Particular solutions in a convex heptagon

The vertices are A(1, 0), B(7, 3), C(8, 4), D(5, 5), E(4, 5), F(1, 4) and G(0, 1), anticlockwise. Enclose the lowest eigenvalues of the continuum −∇² with hard walls.

Bounds are rounded outwards (lower ones down, upper ones up), and the relative error ε is rounded up.

In polar coordinates about a corner, with θ = 0 on the next side and continuous across the polygon, write [ν] = J_ν(1.08r) sin νθ. If ν is a multiple of 180°/angle, this vanishes on both adjacent sides. The sum u of the terms below solves −∇²u = 1.08²u exactly, and is fitted to be small on the walls. Every fit starts from an accurate finite-element estimate of the level.

corner | angle | terms | r, θ at (3, 3) | value there
A | 108.43° | 0.5[1.660] + 0.72[3.320] | 3.606, 29.7° | 0.3810
B | 161.57° | −0.04[1.114] − 0.42[2.228] + 0.01[3.342] | 4.000, 135.0° | 0.1306
C | 63.43° | −0.59[2.838] | 5.099, 29.7° | −0.1202
D | 161.57° | −0.47[1.114] + 0.15[2.228] | 2.828, 45.0° | −0.0633
E | 161.57° | 1.03[1.114] − 0.85[2.228] | 2.236, 45.0° | 0.1040
F | 126.87° | 1.2[1.419] − 0.35[2.838] | 2.236, 81.9° | 0.6384
G | 116.57° | 0.08[1.544] + 0.23[3.088] | 3.606, 78.7° | −0.0684

side | u at its midpoint, corner by corner | proved bound on its size along the side
AB | −0.1106 + 0.0065 − 0.0491 + 0.1154 + 0.0380 = 0.0002 | 0.015
BC | −0.0187 − 0.0705 + 0.2382 − 0.1738 + 0.0317 = 0.0069 | 0.0092
CD | −0.120 − 0.080 + 0.260 − 0.113 + 0.052 = −0.001 | 0.024
DE | −0.075 + 0.102 − 0.032 + 0.032 − 0.016 = 0.011 | 0.023
EF | 0.0749 + 0.0533 − 0.0239 − 0.0193 − 0.0778 = 0.0072 | 0.019
FG | 0.0769 − 0.0981 + 0.1578 + 0.0798 − 0.2090 = 0.0074 | 0.018
GA | −0.025 + 0.074 − 0.012 − 0.0002 − 0.009 ≈ 0.028 | 0.028

On the disc of radius 1.55 about (3, 3), the angular mean of u is 1.002 J₀(1.08r), whose square integrates to 1.002²π×1.55²(J₀² + J₁²), with J₀ = 0.413 and J₁ = 0.576 at the rim. So ‖u‖ ≥ 1.95. Then ε = (wall maximum)√area/‖u‖ ≤ 0.028√21.5/1.95 ≤ 0.067, and Moler–Payne puts a level between 1.08²/(1 ± ε), in [1.09, 1.26]. It is λ₁, since finite elements prove λ₂ ≥ 1.94. Longer sums, with the wavenumber refitted, give:

terms | relative error ε | lower | upper | time
16 | 0.055 | 1.10 | 1.24 | 0.2 s
24 | 0.0044 | 1.165 | 1.176 | 0.3 s
32 | 0.00091 | 1.1691 | 1.1714 | 0.3 s
40 | 0.00011 | 1.17011 | 1.17038 | 0.4 s
48 | 2.7×10⁻⁵ | 1.170216 | 1.170281 | 0.5 s

With one corner left out and all 32 terms placed at the others, ε is 0.034 without F (ν = 1.419), 0.022 without E (ν = 1.114), 0.017 without D (ν = 1.114), 0.0094 without G (ν = 1.544), 0.0082 without A (ν = 1.660), 0.0065 without B (ν = 1.114) and 0.00079 without C (ν = 2.838).

Higher levels are enclosed in the same way, and numbered by finite-element bounds on their neighbours.

level | the one before ≤ | the next ≥ | ε, 48 terms | enclosure
2 | 1.18 | 2.98 | 4.2×10⁻⁵ | 1.95989 to 1.96007
3 | 1.96 | 3.82 | 0.00012 | 3.01816 to 3.01889
4 | 3.02 | 4.17 | 0.00011 | 3.88097 to 3.88183